A two-dimensional donor in a lens-shaped cavity and an electric field

Hard parabolas keep an electron to r + z < 2 and r − z < 12, with H = −½∇² − 1/r − 0.05z, in effective atomic units. Enclose E, the lowest level that is odd in y, in the continuum (y, z) plane.

Bounds are rounded outwards (lower ones down, upper ones up), as are the least and greatest ratios before they are added. Gaps come from the printed numbers.

The cavity runs from z = −6 to 1, so the free atom gives E ≥ −2/9 − 0.05.

With ξ = r + z, η = r − z and ψ = y f(ξ)g(η), r(H − ε)ψ/ψ = α(ξ) + β(η) − 1, where
  αf = −ξf″ − 1.5f′ + (−0.0125ξ² − ½εξ)f,
  βg = −ηg″ − 1.5g′ + (0.0125η² − ½εη)g.
For positive f and g that vanish at the wall, min α + min β ≥ 1 proves E ≥ ε, and max α + max β ≤ 1 proves E ≤ ε, since (H − ε)ψ/ψ then has one sign (Barta). Put ξ = 2t in f and η = 12t in g, with derivatives in t from now on. When a quotient's numerator and denominator are expanded in t^j(1 − t)^(n − j), it is a weighted mean of the ratios of their coefficients.

At ε = 0.29:
  αf = −½t f″ − 0.75f′ − (0.29t + 0.05t²)f, and a finite α needs f″(1) = −(3/2)f′(1),
  f = (1 − t)(15 − 8t + t²) = 15 − 23t + 9t² − t³,
  α = (17.25 − 9.6t + 1.57t² + 0.11t³ − 0.05t⁴)/(15 − 8t + t²),
  with ratios 17.25/15 ≈ 1.1500, 59.4/52 ≈ 1.1423, 76.27/67 ≈ 1.1384, 43.45/38 ≈ 1.1434, 9.28/8 ≈ 1.1600.
  βg = −(1/12)t g″ − 0.125g′ − (1.74t − 1.8t²)g, and a finite β needs g″(1) = −(3/2)g′(1),
  g = (1 − t)(5 + 7t − 11t² − 5t³ + 14t⁴ − 7t⁵ + t⁶) = 5 + 2t − 18t² + 6t³ + 19t⁴ − 21t⁵ + 8t⁶ − t⁷,
  β = (−0.25 − 1.45t − 1.18t² + 5.24t³ + 10.525t⁴ − 37.735t⁵ + 37.38t⁶ − 14.34t⁷ + 1.8t⁸)/(5 + 7t − 11t² − 5t³ + 14t⁴ − 7t⁵ + t⁶),
  with ratios −0.25/5 ≈ −0.0500, −3.45/47 ≈ −0.0734, −18.33/178 ≈ −0.1030, −46.29/356 ≈ −0.1300, −49.225/419 ≈ −0.1175, −31.585/304 ≈ −0.1039, −15.425/136 ≈ −0.1134, −3.715/35 ≈ −0.1061, −0.01/4 ≈ −0.0025.
Since 1.138 − 0.131 > 1, E ≥ 0.29.

At ε = 0.4:
  αf = −½t f″ − 0.75f′ − (0.4t + 0.05t²)f,
  f = (1 − t)(37 − 19t + 2t²) = 37 − 56t + 21t² − 2t³,
  α = (42 − 25.3t + 5.75t² + 0.15t³ − 0.1t⁴)/(37 − 19t + 2t²),
  with ratios 42/37 ≈ 1.135, 142.7/129 ≈ 1.106, 181.85/167 ≈ 1.089, 103.75/95 ≈ 1.092, 22.5/20 ≈ 1.125.
  βg = −(1/12)t g″ − 0.125g′ − (2.4t − 1.8t²)g,
  g = (1 − t)(3 + 8t − 10t² + 3t³) = 3 + 5t − 18t² + 13t³ − 3t⁴,
  β = (−0.625 − 0.325t − 18.3t² + 38.4t³ − 25.2t⁴ + 5.4t⁵)/(3 + 8t − 10t² + 3t³),
  with ratios −0.625/3 ≈ −0.208, −3.45/23 ≈ −0.150, −25.85/52 ≈ −0.497, −24.7/51 ≈ −0.484, −7.725/23 ≈ −0.336, −0.65/4 ≈ −0.163.
Since 1.14 − 0.15 < 1, E ≤ 0.4.

Polynomials fitted to flatten α and β do better, and are checked exactly. Numerical solutions guide the fits and each ε. The ranges are taken at ε ≈ E, and gaps are relative to the rise 0.533 above the free level. Degree 2 gave no enclosure.
degree | range of α | range of β | lower | upper | relative gap | seconds
3 | 0.016 | 0.46 | 0.25 | 0.55 | 0.56 | 0.2
4 | 6.5e-4 | 0.048 | 0.294 | 0.322 | 0.053 | 0.2
6 | 7.1e-7 | 0.011 | 0.3082 | 0.3129 | 0.0088 | 0.1
8 | 2.7e-9 | 5.7e-4 | 0.31032 | 0.31058 | 4.9e-4 | 0.2
11 | 1.6e-14 | 2.6e-6 | 0.3104458 | 0.3104471 | 2.4e-6 | 0.2
15 | 6.0e-16 | 1.5e-10 | 0.310446449018 | 0.310446449087 | 1.3e-10 | 0.2
α and β approach the separation constants 1.139 and −0.139 (uncertified).

Varying the limit on r + z:
limit on r + z | lower | upper
1.4 | 0.52354 | 0.52355
1.8 | 0.37091 | 0.37092
2 | 0.31044 | 0.31045
2.8 | 0.12911 | 0.12912